³²S in the d5/2–s1/2–d3/2 shell model with a contact force

³²S is modelled as eight protons and eight neutrons outside an inert ¹⁶O core, in the finite basis of the orbits 0d5/2, 1s1/2 and 0d3/2 at ε = 0, 0.9 and 5.1 MeV. They interact only through the contact force −C b³ δ(r₁ − r₂), for oscillator orbitals of length b, with C = 120 MeV for pairs of isospin 0 and 80 MeV for isospin 1. Bound the ground-state energy E, the lowest of 28,503 levels.

Bounds are rounded outwards (lower ones down, upper ones up). Gaps come from the printed numbers, and each set of other percentages is rounded to sum to 100%, counting any unlisted rest.

Diagonal elements of the interaction V, in MeV:
d5/2–d5/2, J = 0…5: −4.00, −3.26, −0.91, −1.83, −0.38, −2.86
d5/2–s1/2, J = 2, 3: −0.95, −2.38 (T = 0) and −0.95, 0 (T = 1)
d5/2–d3/2, J = 1…4: −7.20, −2.86, −1.49, −2.86 (T = 0) and 0, −0.46, 0, −1.52 (T = 1)
s1/2–s1/2, J = 0, 1: −3.25, −4.88
s1/2–d3/2, J = 1, 2: −2.38, −1.43 (T = 0) and 0, −0.63 (T = 1)
d3/2–d3/2, J = 0…3: −2.67, −2.40, −0.53, −2.40
Between J = 0 pairs in d5/2, s1/2, d3/2, V ≈ [−4.00, −1.37, −3.27; −1.37, −3.25, −1.12; −3.27, −1.12, −2.67].

Average over all determinants of protons (d5/2)⁶ (s1/2)², neutrons (d5/2)⁶ (s1/2)². Pair counts times means of the unrounded V, isospin 0 then 1, are 21·(−2.571) + 45·(−0.800) for d5/2–d5/2, 12·(−1.786) + 36·(−0.397) for d5/2–s1/2 and 3·(−4.881) + 3·(−3.254) for s1/2–s1/2. With Σε = 3.6, this centroid gives E ≤ −146.52.

H is the sum over 120 pairs of V + (ε₁ + ε₂)/15, whose lowest eigenvalues, with their (J, T), are at least −10.889 (1, 0), −7.187 (0, 1), −4.318 (3, 0), −4.113 (2, 0), −3.983 (1, 0), −3.606 (1, 0), −2.858 (5, 0) and −2.726 (2, 1). So E ≥ 120·(−10.889) ≥ −1306.68. By Yang's bound one pair state holds at most 16·10/(2·24) = 10/3 pairs, so filling the multiplets gives E ≥ 10·(−10.889) + 10·(−7.187) + (70/3)·(−4.318) + (50/3)·(−4.113) + 10·(−3.983) + 10·(−3.606) + (110/3)·(−2.858) + (10/3)·(−2.726) ≥ −539.84.

Minimizing ⟨H⟩ over two-body density matrices that obey necessary conditions gives a lower bound. Coupled to good angular momentum, the matrix has 63 entries. D, Q and G require ⟨O†O⟩ ≥ 0 for O = aa, a†a† and a†a, and T1 and T2 require ⟨O†O + OO†⟩ ≥ 0 for a†a†a† and a†a†a, in blocks labelled by the rank and isospin of O. Where a row's optimum clearly violates a block not yet imposed, one is named.
conditions | blocks, largest size | E ≥ | gap | violated eigenvalue | time
D | 10, 5 | −1306.58 | 7665% | G(0, 1): −9.4 | 30 ms
DQ | 20, 5 | −393.85 | 1555% | G(0, 1): −2.0 | 50 ms
DG | 22, 8 | −175.90 | 97% | Q(2, 1): −0.24 | 90 ms
DQG | 32, 8 | −170.18 | 58% | T2(3/2, 1/2): −0.18 | 90 ms
+T1 | 45, 22 | −170.15 | 58% | T2(3/2, 1/2): −0.18 | 0.2 s
+T2 | 60, 66 | −163.97 | 17% | – | 1 s
From above, Hartree–Fock (0.1 s) gives −147.28 and diagonalization (28,503 states, 4 s) gives −161.46. So −163.97 ≤ E ≤ −161.46 MeV, with the lower bound from the +T2 row, whose own certificate isn't printed. Gaps to that upper bound are shares of 14.94 MeV, the trial state's gain below the centroid.

In the trial state, the DQG certificate's squares make up its gap of 8.72 MeV (G 58%, Q 42%). Of its 12 G blocks, these matter most. Listed, from unrounded values, are the lowest eigenvalue at the DQ optimum, the MeV lost if the block is dropped, its squares' value in the trial state, and the main transitions in its leading square.
block | eigenvalue | loss | value | transitions
(0, 1) | −2.04 | 28 | 0.27 | 51% d5/2→d5/2, 35% d3/2→d3/2, 14% s1/2→s1/2
(1, 0) | −2.04 | 22 | 0.27 | 53% d5/2→d5/2, 26% d3/2→d5/2, 15% s1/2→s1/2
(1, 1) | −0.50 | 8.1 | 1.13 | 36% d3/2→d5/2, 22% d5/2→d5/2, 18% d5/2→d3/2
(3, 0) | −2.04 | 6.2 | 0.47 | 39% d3/2→d5/2, 34% d5/2→d5/2, 14% d3/2→d3/2
(2, 0) | −1.92 | 4.0 | 0.85 | 39% s1/2→d5/2, 28% d5/2→s1/2, 19% d3/2→s1/2
(2, 1) | −2.04 | 3.7 | 1.90 | 29% d5/2→d5/2, 27% d3/2→d5/2, 17% s1/2→d5/2
(4, 1) | −2.03 | 0.014 | 0.13 | 75% d3/2→d5/2, 17% d5/2→d5/2, 8% d5/2→d3/2

The orbits' occupations (uncertified), and the number of pairs in the fullest J = 0 isotriplet, with I the total spin:
optimum | d5/2 | s1/2 | d3/2 | pairs | ⟨I²⟩
DQ | 8.06 | 2.80 | 5.14 | 1.20 | −220.4
DQG | 8.75 | 2.65 | 4.61 | 2.95 | 0.03
+T1 | 8.69 | 2.65 | 4.66 | 2.97 | 0.03
+T2 | 9.27 | 3.13 | 3.60 | 2.55 | 1.2
Hartree–Fock | 10.66 | 4.00 | 1.34 | 3.00 | 23.0
diagonalization | 8.94 | 3.11 | 3.94 | 2.90 | 0

With ⟨H⟩ ≤ −161.45 (just above the upper bound) added, the last rung proves that the lowest state has, on average, 8.03 to 10.57 nucleons in d5/2, 1.29 to 3.95 in s1/2 and 2.14 to 4.98 in d3/2. So d5/2 holds at least 1.43 fewer than the 12 of simple filling.